Grand potential of free fermions on the Lieb lattice with two types of bond at T = 1/2

The infinite Lieb lattice has sites A, B and C in each cell (r₁,r₂). With a bare letter meaning cell 0, the bonds of type 1 are the translates of A–B, A–B(−1,0) and A–C; those of type 2 are the translates of A–C(0,−1). Spinless fermions hop with the one-particle matrix h, whose elements are −3 on type 1 and −1 on type 2, with site energies −1 measured from the chemical potential. With Boltzmann's constant 1, bound W = −1/2 − T ln 2 − Ω, where Ω is the grand potential per site.

Bounds are rounded outwards (lower ones down, upper ones up), and the gaps between them come from the printed numbers.

Over h's eigenvalues ε, Ω = ⟨ε⟩/2 − T⟨ln 2cosh(ε/2T)⟩. So W is the mean of g(x) = (1/2) ln cosh(√x) over the spectrum of x = h². As a sum of T ln(1 + x/ν²) over Matsubara frequencies ν, g has derivatives of alternating sign. The absolute entries of h map the site weights (5, 4, 3) to (41, 34, 23), at most 17/2 times as much, so x ≤ 289/4.

Summing the squares in a row of hᵏ gives the diagonal of h²ᵏ.
At A, h²: 3×3² + 2×1² = 29; h⁴: 29² + 2×9² + 3×6² + 2×3² + 2² = 1133; h⁶: 2×120² + 96² + 85² + 40² + 6×27² + 9×9² + 3² = 51953; h⁸: 1133² + 2×558² + 2×456² + 360² + 2×186² + 152² + 4×108² + 2×81² + 4×54² + 7×36² + 12² + 2×9² = 2625005.
At B, h²: 2×3² + 1² = 19; h⁴: 19² + 4×9² + 2×6² + 2×3² = 775; h⁶: 2×120² + 55² + 6×27² + 6×9² = 36685; h⁸: 775² + 2×468² + 2×456² + 2×396² + 2×156² + 2×108² + 4×81² + 2×54² + 4×36² + 8×27² + 2×9² = 1883431.
At C, h²: 3² + 2×1² = 11; h⁴: 11² + 2×9² + 6² + 4×3² + 2² = 359; h⁶: 96² + 40² + 31² + 4×27² + 7×9² + 3² = 15269; h⁸: 2×396² + 360² + 359² + 2×156² + 152² + 2×132² + 2×108² + 2×90² + 2×81² + 3×36² + 8×27² + 12² + 4×9² = 741575.

For k = 0, 1, …, the moments mₖ = ⟨xᵏ⟩ begin 1, 59/3, 2267/3, 103907/3, 5250011/3, 282168179/3, 15797013059/3, 909577598891/3. The means of (289/4 − x)xᵏ begin 631/12, 2661/4, 79845/4, 3009693/4, 129526821/4, 6119517165/4.

A Gauss, Radau or Lobatto rule replaces the spectrum by a few weighted nodes with the same moments up to order K, fixing none, one or both ends of x's range as nodes. The others are the roots of a polynomial that is orthogonal under the weight which vanishes at those ends. The rule integrates a Hermite interpolant of g, whose remainder has one sign, so rules with a node at 0 give lower bounds and the others upper bounds.
K = 1: Lobatto gives (631/867) g(0) + (236/867) g(289/4), so W ≥ 1.062.
   Gauss gives g(59/3), so W ≤ 1.871.
K = 2: Radau gives 0.4882 g(0) + 0.5118 g(2267/59), so W ≥ 1.408.
   Radau gives 0.8823 g(7983/631) + 0.11771 g(289/4) ≈ 1.2637 + 0.4595, so W ≤ 1.724.
K = 3: Lobatto gives 0.4209 g(0) + 0.52482 g(30.006) + 0.05424 g(289/4) ≈ 0 + 1.2555 + 0.2117, so W ≥ 1.467.
   Gauss, from the roots of 415x² − 22246x + 123903, gives 0.674134 g(6.31320) + 0.325866 g(47.2916) ≈ 0.61549 + 1.00754, so W ≤ 1.624.
K = 4: Radau, from the roots of 13767x² − 1030465x + 15348754, gives 0.3574 g(0) + 0.4509 g(20.52) + 0.1917 g(54.33) ≈ 0 + 0.865 + 0.640, so W ≥ 1.505.
   Radau, from the roots of x² − 43.30x + 168.2, gives 0.5879 g(4.314) + 0.3801 g(38.99) + 0.03199 g(289/4) ≈ 0.4114 + 1.0550 + 0.1249, so W ≤ 1.592.
K = 5: Lobatto, from the roots of x² − 63.886x + 785.90, gives 0.3309 g(0) + 0.40509 g(16.631) + 0.24598 g(47.25) + 0.018072 g(289/4) ≈ 0 + 0.6857 + 0.7602 + 0.0705, so W ≥ 1.516.
   Gauss, from the roots of 2057327x³ − 183089425x² + 3853482098x − 8687464632, gives 0.4923 g(2.556) + 0.37408 g(28.530) + 0.1336 g(57.91) ≈ 0.2328 + 0.8694 + 0.4620, so W ≤ 1.565.

Gaps are relative to the last row's midpoint, W ≈ 1.55, and some odd K are skipped.
K | W ≥ | W ≤ | gap/W
6 | 1.528 | 1.558 | 1.9%
7 | 1.533 | 1.552 | 1.2%
8 | 1.538 | 1.550 | 0.77%
10 | 1.5435 | 1.5470 | 0.23%
12 | 1.5453 | 1.5465 | 0.077%
14 | 1.54594 | 1.54629 | 0.023%
16 | 1.54613 | 1.54624 | 0.0071%
18 | 1.546187 | 1.546222 | 0.0023%
20 | 1.546205 | 1.546217 | 0.00077%
These rules and 20 exact moments took 0.2 s. The high-temperature series begins 59/12 − 2267/72 + 103907/270 − 89250187/15120 ≈ −5545, with growing terms. At K = 8, knowing only x ≤ 289/2 gives W ≤ 1.551, and having no ceiling W ≤ 1.552, which multiply the gap by 1.1 and 1.2.

The derivatives of ½√x tanh(√x/2T) and of √x alternate too. At K = 20, the first gives the energy −2.327721 ≤ ⟨H − μN⟩ ≤ −2.327632 per site, hence for the entropy s = (⟨H − μN⟩ − Ω)/T, 0.13011 ≤ s ≤ 0.13032. The second gives −2.3708 ≤ Ω ≤ −2.3693 at T = 0.